Boundary terms in a cluster bound for the Hubbard model of poly(vinylidene sulfide)

An infinite chain of C2H2S units is modelled by one π orbital on each of the sites A, B (carbon); C (sulfur). Each cell's bonds, with the far end's cell offset in brackets, are of two types:
  α: A–B, with t = 2.6
  β: A–C, C–A(1), with t = 1.7
Coordination numbers are 3 for A, 1 for B, and 2 for C.

  H = −Σ_bonds t T_ij + Σ_sites (U/2) q_i²,

with T_ij = Σ_σ (c†_iσ c_jσ + h.c.) and q_i = n_i − Z_i. Here U = 4; Z = 1 on A and B; Z = 2 on C. Energies are in eV. There are n = 4/3 electrons per site, or 4 per cell, and e is the ground-state energy per site.

Take the cluster A0 C0 A1 B1 C1 A2, with sites numbered 1 to 6 in that order. Sites are named by position, so B1 is site B of cell 1. Which equalities between the means of equivalent operators raise its lower bound on e most, starting from equal weights?

Bounds are rounded outwards (lower ones down, upper ones up), and a tiny safety margin can shift even round values. Gaps and percentages come from the printed numbers.

Averaging a ground state over the lattice's symmetries keeps its energy and gives equivalent terms equal means. So if a cluster operator h has the same total coefficient, for each type of term, as one cell of H − μ Σ q_i, then 3e = ⟨h⟩, which is at least the lowest level λ of h over all sectors of particle number and Sᶻ. Each bound has its own best μ, and a cluster's means refer to a mixture of the lowest states of h with the right density. The cluster has the bonds α 34, β 12 23 35 56. Equal weights give
  h = −2.6 T_34 − 0.85(T_12 + T_23 + T_35 + T_56) + (2/3)(q_1² + q_3² + q_6²) + 2 q_4² + (q_2² + q_5²) − μ[(1/3)(q_1 + q_3 + q_6) + q_4 + 0.5(q_2 + q_5)],
and e ≥ −1.70270 at μ ≈ 0.38. The largest sector has 400 states. Some of the means that should agree are (uncertified)
  q_1² 0.143, q_3² 0.399;
  T_12 0.694, T_23 0.424;
  q_1 0.140, q_3 −0.012.

Upper bounds come from trial states. Uncorrelated sites, filled at random so as to minimize just the on-site terms, have energy 0. A Hartree–Fock state with no appreciable local spins and about equal densities on equivalent sites gives e ≤ −1.43973. Matrix-product states of bond dimension 16 and 40 give e ≤ −1.53772 and −1.53782. A gap is the distance from a lower bound to −1.53782, relative to the energy 1.53782 gained over the uncorrelated sites.

If operators F and G are equivalent in the lattice, a multiple of F − G may be added to h, and the best one forces ⟨F⟩ = ⟨G⟩. Below, operators are averaged over the permutations generated by (1 6)(2 5). We write P_ij = c†_i↑ c†_i↓ c_j↓ c_j↑ + h.c., X_ij = Σ_σ (c†_iσ c_jσ + h.c.)(n_i,−σ − ½) and Y_ij = Σ_σ (c†_iσ c_jσ + h.c.)(n_i,−σ − n_j,−σ)². For the five types of operator whose means disagree most, among simple ones on up to three orbitals, imposing just the most violated relation gives
  X_12 − X_32, with mean 0.302: e ≥ −1.62031;
  T_12 − T_23, with mean 0.270: e ≥ −1.67126;
  q_3² − q_1², with mean 0.256: e ≥ −1.61724;
  q_3² T_12 − q_1² T_23, with mean 0.217: e ≥ −1.60298;
  Y_23 − Y_12, with mean 0.163: e ≥ −1.68366.
Each step below makes such trials and keeps the best, reoptimizing all coefficients. An arrow is a translation, and ~ another symmetry.
step | F | G | their sites | ⟨F⟩, ⟨G⟩ before | both after | lower bound | its rise as a share of the starting gap
1 | q_3² T_12 | q_1² T_23 | A1 A0 C0 ~ A0 C0 A1 | 0.275, 0.058 | 0.203 | −1.60298 | 60%
2 | X_12 | X_32 | A0 C0 ~ A1 C0 | 0.289, 0.014 | 0.048 | −1.57266 | 18%
3 | q_3² | q_1² | A1 → A0 | 0.380, 0.295 | 0.371 | −1.56870 | 2.4%
4 | T_12 | T_23 | A0 C0 ~ C0 A1 | 0.680, 0.519 | 0.583 | −1.54285 | 16%
5 | q_1 | q_3 | A0 → A1 | 0.026, 0.003 | 0.007 | −1.54265 | 0.1%
6 | P_23 | P_12 | C0 A1 ~ A0 C0 | 0.027, 0.021 | 0.026 | −1.54250 | 0.1%

Steps 1, 2 and 6 bring in operators that h did not contain. Rounded to three decimals, the final certificate, at μ = 0.483, adds to h
  0.012(q_3² T_12 − q_1² T_23) + 0.145(X_12 − X_32) + 1.241(q_3² − q_1²) + 0.922(T_12 − T_23) + 0.049(q_1 − q_3) + 0.136(P_23 − P_12).
With 0, 1, 2, … electrons the lowest levels are about 13.93, 8.29, 3.43, 0.37, −1.97, −3.52, −4.623, −4.628, −4.627, −4.627, −4.626, −1.52, 3.03. The proved minimum gives e ≥ −4.62760/3 ≥ −1.54254. A separate certificate, not shown, has less rounded coefficients, and its own minimum over all particle numbers gives −1.54250.

Optimizing the weights of H's terms imposes 3 relations and gives −1.54341. Whole families, with S_i the spin at i, S_ij = ½ c†_i σ c_j + h.c. (σ being the Pauli matrices) and R_kij = c†_k↑ c†_k↓ (c_i↓ c_j↑ + c_j↓ c_i↑) + h.c., add to that:
family | more relations | lower bound | share of that gap closed
+ X_ij | 3 | −1.54250 | 16%
+ Y_ij | 1 | −1.54254 | 16%
+ q_i q_j² | 3 | −1.54274 | 12%
+ S_i·S_j | 1 | −1.54279 | 11%
+ q_i q_j | 1 | −1.54285 | 10%
+ q_i² q_j² | 1 | −1.54286 | 10%
+ q_k² S_i·S_j | 1 | −1.54307 | 6.1%
+ P_ij | 1 | −1.54324 | 3.0%
+ S_k·S_ij | 1 | −1.54339 | 0.4%
+ the families on up to two orbitals together | 11 | −1.54250 | 16%
+ the families on up to three orbitals together | 17 | −1.54250 | 16%
The first eight families' largest mismatches at the optimized weights are X_12 0.077 against X_32 0.047; Y_23 0.267 against Y_12 0.232; q_2 q_3² −0.075 against q_2 q_1² −0.084; S_1·S_2 −0.024 against S_2·S_3 −0.032; q_2 q_3 −0.046 against q_1 q_2 −0.054; q_1² q_2² 0.088 against q_2² q_3² 0.080; q_3² S_1·S_2 −0.009 against q_1² S_2·S_3 −0.012; P_23 0.027 against P_12 0.020.
The families q_k S_i·S_j, q_k T_ij, R_kij and q_k² T_ij, with four relations in all, gain next to nothing alone and have no row. The last row took 0.2 s from a warm start, and the six chosen relations reach 100% of its gain over their starting point.

The gap 0.00468 of the best bound splits among the terms of H by the difference of their uncertified means:
term | coefficient per site | mean in the bound | in the best trial state | part of the gap
q_i² on A | 2/3 | 0.37108 | 0.36976 | −0.00088
q_i² on B | 2/3 | 0.36397 | 0.36119 | −0.00185
q_i² on C | 2/3 | 0.17445 | 0.16697 | −0.00499
T_ij on α bonds | −13/15 | 1.71789 | 1.72261 | −0.00409
T_ij on β bonds | −17/15 | 0.58234 | 0.56781 | 0.01647
These approximate parts add up to 0.00466.

Result: −1.54250 ≤ e ≤ −1.53782 eV, a gap of 0.30%. The lower bound comes from the separate certificate for step 6. The best mean-field energy found, −1.43973, is too high by 0.09809 to 0.10277.